One electron on the bare nuclei of C₃H₈OS (SMILES CC(S)CO)

The 13 nuclei of C₃H₈OS are fixed by this idealized Z-matrix, in bohr and degrees:
C1
C2 C1 2.9
S3 C2 3.45 C1 110
C4 C2 2.9 C1 112 S3 120
O5 C4 2.7 C2 111 C1 175
H6 C1 2.05 C2 112 S3 −65
H7 C1 2.05 C2 110 S3 180
H8 C1 2.05 C2 111 S3 60
H9 C2 2.05 C1 110 H6 180
H10 S3 2.55 C2 97 C1 60
H11 C4 2.05 C2 110 C1 55
H12 C4 2.05 C2 112 C1 −65
H13 O5 1.85 C4 107 C2 50
One nonrelativistic electron in ℝ³ has H = −½Δ − Σ Zᵢ/rᵢ in atomic units. We enclose the deepest levels of this ion, C₃H₈OS⁴⁹⁺.

Bounds are rounded outwards (lower ones down, upper ones up). Percentages come from the printed numbers.

Near a nucleus Z, the other 12 attract by Φ + U₁ + U₂ + …, where the multipole Uₗ has the angular mean square (Mₗrˡ)²/(2l+1), so M₁ is the field. Its 1s level should be near e = −Z²/2 − Φ. Distances are shown rounded, but all sums use them unrounded.
S3: Φ = 6/5.21 + 6/3.45 + 6/5.14 + 8/5.84 + 1/5.69 + 1/7.04 + 1/5.58 + 1/4.44 + 1/2.55 + 1/6.99 + 1/5.46 + 1/4.79 ≈ 7.076, so e ≈ −135.076. The fields, 0.50 from C2, 0.23 from O5, 0.23 from C4, 0.22 from C1 and 8 more, combine to M₁ = 1.22; M₂ = 0.188 and M₃ = 0.054.

Cutting space into disjoint balls and their exterior, with Neumann conditions, lowers every level. For a nucleus alone in a ball of radius d, the slopes of hydrogen's regular s and p solutions at Zd give floors, in units of Z²: S (d = 0.9) has its first two levels above −0.501×256 and −0.127×256; O (d = 0.7) has no level under −0.503×64; C (d = 0.7) has no level under −0.522×36; H (d = 0.5) has no level under −3.056. In O5's ball the others attract by at most Σ Z/(distance − 0.7) ≈ 6/6.49 + 6/3.92 + 16/5.14 + 6/2 + 1/7.11 + 1/7.005 + 1/8.004 + 1/4.34 + 1/5.90 + 1/3.17 + 1/3.15 + 1/1.15, which rounds up to 10.9. The exterior's potential is harmonic, so it is lowest on some ball's surface. For each ball, here are that attraction, the floors under its first two levels, and the floor under the potential on its surface.
ball | others | first | second | surface
C1 | 12.3 | −31.1 | – | −20.9
C2 | 16.1 | −34.9 | – | −24.7
S3 | 8.9 | −137.2 | −41.5 | −26.7
C4 | 14.8 | −33.6 | – | −23.4
O5 | 10.9 | −43.1 | – | −22.4
H13 (the worst H) | 15.1 | −18.2 | – | −17.1
So at most one level lies under ρ = −43.1, set by O5's first level, and the ground energy is at least −137.2, against −1250 for the united atom. The balls tried give no ρ a full hartree above the 1s levels of C and O, so those aren't enclosed.

With that count, Temple's lower bound lies about σ²/(−43.1 − e) under the energy of a trial function with variance σ². A plain 1s has σ² ≈ M₁²/Z² + 9M₂²/2Z⁴ + 45M₃²/Z⁶. The factor 1 + Σ Uₗ(1/(lZ²) + r/((l+1)Z)), over l ≤ L, cancels those multipoles and gains about 9M₁²/4Z⁴ + 15M₂²/2Z⁶ + 525M₃²/8Z⁸.
S3: σ² ≈ 1.22²/256 + 0.188²/14564 + 0.054²/372827 ≈ 0.0058, and with every remainder bounded it is at most 0.0059, costing 0.0059/92.0 = 6.4×10⁻⁵. Polarizing gains 5.1×10⁻⁵ + 1.6×10⁻⁸ + 4.5×10⁻¹¹, and leaves σ² ≤ 2.8×10⁻⁶, 2.8×10⁻⁸, 2.0×10⁻⁸ for L = 1, 2, 3.

Temple's and Ritz's bounds take 0.1 s of interval arithmetic. The table has the level's enclosure without polarization, its widths before rounding as L grows, and the best enclosure.
level | near | L=0 | widths at L=1, 2, 3 | best | width/Φ
1 | S3 | [−135.075747, −135.075682] | 3×10⁻⁸, 3×10⁻¹⁰, 2×10⁻¹⁰ | [−135.075733694, −135.075733693] | 1×10⁻⁸%

To more digits S3's e is in [−135.0756822, −135.0756821], so level 1 lies between 5.14×10⁻⁵ and 5.16×10⁻⁵ below it. The balls' −137.2 was 1.6% too low.